The curvature of the energy in N for hard-core bosons on a graph of six sites and 13 bonds

The bonds ⟨ij⟩ are 1–2, 1–3, 1–4, 1–5, 2–3, 2–4, 2–5, 3–4, 3–5, 3–6, 4–5, 4–6, 5–6. N bosons, at most one to a site, have H = Σ [V nᵢnⱼ − t(bᵢ†bⱼ + bⱼ†bᵢ)]. With E(N) the lowest eigenvalue, is G = E(N + 1) + E(N − 1) − 2E(N) positive?
  (a) N = 4; t = 1; V = 3
  (b) N = 4; t = 1; V = 1

Bounds are rounded outwards (lower ones down, upper ones up). Percentages come from the rounded numbers as printed.

(a) Take N = 3. No off-diagonal element is positive, so by Perron–Frobenius some ground state is nonnegative and has every symmetry. Up to the site permutations (3 4 5), (1 2) and (3 4), the amplitudes (with their weights) are ψ₁ on 111000 (3), ψ₂ on 110001 (1), ψ₃ on 101100 (6), ψ₄ on 101001 (6), ψ₅ on 001110 (1), ψ₆ on 001101 (3). The weight w counts the configurations that share an amplitude. H is symmetric for the squared norm Σ wψ², and ⟨H⟩ = Σ wψ(Hψ)/Σ wψ². On the amplitudes, H acts as
  (Hψ)₁ = 7ψ₁ − ψ₂ − 4ψ₃
  (Hψ)₂ = −3ψ₁ + 3ψ₂ − 6ψ₄
  (Hψ)₃ = −2ψ₁ + 6ψ₃ − 2ψ₄ − ψ₅
  (Hψ)₄ = −ψ₂ − 2ψ₃ + 3ψ₄ − 2ψ₆
  (Hψ)₅ = −6ψ₃ + 9ψ₅ − 3ψ₆
  (Hψ)₆ = −4ψ₄ − ψ₅ + 7ψ₆
For any positive ψ, the lowest level is a weighted average of the entry-by-entry ratios Hψ/ψ, as the overlap of ψ with that nonnegative ground state shows. So the least ratio is a lower bound (Barta), while ⟨H⟩ is an upper bound. ψ = (8, 30, 8, 16, 8, 9) gives Hψ = (−6, −30, −8, −16, −3, −9), with ratios −0.75, −1, −1, −1, −0.375, −1. The least gives E(3) ≥ −1, and ⟨H⟩ = (−144 − 900 − 384 − 1536 − 24 − 243)/(192 + 900 + 384 + 1536 + 64 + 243) = −3231/3319 ≤ −0.9734.

Take N = 4. The amplitudes (with their weights) are ψ₁ on 111100 (3), ψ₂ on 111001 (3), ψ₃ on 101110 (2), ψ₄ on 101101 (6), ψ₅ on 001111 (1). Now
  (Hψ)₁ = 16ψ₁ − 2ψ₂ − 2ψ₃
  (Hψ)₂ = −2ψ₁ + 10ψ₂ − 4ψ₄
  (Hψ)₃ = −3ψ₁ + 17ψ₃ − 3ψ₄
  (Hψ)₄ = −2ψ₂ − ψ₃ + 12ψ₄ − ψ₅
  (Hψ)₅ = −6ψ₄ + 18ψ₅
ψ = (9, 31, 8, 17, 10) gives Hψ = (66, 224, 58, 124, 78), with ratios of about 7.33, 7.23, 7.25, 7.29, 7.8. The least gives E(4) ≥ 224/31 ≥ 7.2258, and ⟨H⟩ = (1782 + 20832 + 928 + 12648 + 780)/(243 + 2883 + 128 + 1734 + 100) ≤ 7.2662.

Take N = 5. The amplitudes (with their weights) are ψ₁ on 111110 (1), ψ₂ on 111101 (3), ψ₃ on 101111 (2). Now
  (Hψ)₁ = 30ψ₁ − 3ψ₂
  (Hψ)₂ = −ψ₁ + 22ψ₂ − 2ψ₃
  (Hψ)₃ = −3ψ₂ + 26ψ₃
ψ = (8, 25, 14) gives Hψ = (165, 514, 289), with ratios of about 20.625, 20.56, 20.64. The least gives E(5) ≥ 20.56, and ⟨H⟩ = (1320 + 38550 + 8092)/(64 + 1875 + 392) ≤ 20.5758.

Hence G ≥ 20.56 − 1 − 2·7.2662 = 5.0276 and G ≤ 20.5758 − 0.9734 − 2·7.2258 = 5.1508, a range of 2.4% of the uncertified numerical value 5.070. So G > 0, and at any chemical potential μ strictly between 8.2662 and 13.2938, E − μN is lower at N = 4 than at 3 or 5.

(b) Take N = 3. Up to the site permutations (3 4 5), (1 2) and (3 4), the amplitudes (with their weights) are ψ₁ on 111000 (3), ψ₂ on 110001 (1), ψ₃ on 101100 (6), ψ₄ on 101001 (6), ψ₅ on 001110 (1), ψ₆ on 001101 (3). Now
  (Hψ)₁ = ψ₁ − ψ₂ − 4ψ₃
  (Hψ)₂ = −3ψ₁ + ψ₂ − 6ψ₄
  (Hψ)₃ = −2ψ₁ − 2ψ₄ − ψ₅
  (Hψ)₄ = −ψ₂ − 2ψ₃ − ψ₄ − 2ψ₆
  (Hψ)₅ = −6ψ₃ + 3ψ₅ − 3ψ₆
  (Hψ)₆ = −4ψ₄ − ψ₅ + ψ₆
ψ = (21, 38, 24, 30, 26, 23) gives Hψ = (−113, −205, −128, −162, −135, −123), with ratios of about −5.38, −5.39, −5.33, −5.4, −5.19, −5.35. The least gives E(3) ≥ −27/5 = −5.4, and ⟨H⟩ = (−7119 − 7790 − 18432 − 29160 − 3510 − 8487)/(1323 + 1444 + 3456 + 5400 + 676 + 1587) ≤ −5.3649.

Take N = 4. The amplitudes (with their weights) are ψ₁ on 111100 (3), ψ₂ on 111001 (3), ψ₃ on 101110 (2), ψ₄ on 101101 (6), ψ₅ on 001111 (1). Now
  (Hψ)₁ = 4ψ₁ − 2ψ₂ − 2ψ₃
  (Hψ)₂ = −2ψ₁ + 2ψ₂ − 4ψ₄
  (Hψ)₃ = −3ψ₁ + 5ψ₃ − 3ψ₄
  (Hψ)₄ = −2ψ₂ − ψ₃ + 2ψ₄ − ψ₅
  (Hψ)₅ = −6ψ₄ + 6ψ₅
ψ = (20, 39, 22, 30, 23) gives Hψ = (−42, −82, −40, −63, −42), with ratios of about −2.1, −2.10, −1.82, −2.1, −1.83. The least gives E(4) ≥ −82/39 ≥ −2.1026, and ⟨H⟩ = (−2520 − 9594 − 1760 − 11340 − 966)/(1200 + 4563 + 968 + 5400 + 529) = −1309/633 ≤ −2.0679.

Take N = 5. The amplitudes (with their weights) are ψ₁ on 111110 (1), ψ₂ on 111101 (3), ψ₃ on 101111 (2). Now
  (Hψ)₁ = 10ψ₁ − 3ψ₂
  (Hψ)₂ = −ψ₁ + 6ψ₂ − 2ψ₃
  (Hψ)₃ = −3ψ₂ + 8ψ₃
ψ = (2, 4, 3) gives Hψ = (8, 16, 12), and the ratios are all equal, so E(5) = 4.

Hence G ≥ 4 − 5.4 − 2·(−2.0679) = 2.7358 and G ≤ 4 − 5.3649 − 2·(−2.1026) = 2.8403, a range of 3.8% of the numerical value 2.773. So G > 0, and at any chemical potential μ strictly between 3.3321 and 6.0679, E − μN is lower at N = 4 than at 3 or 5.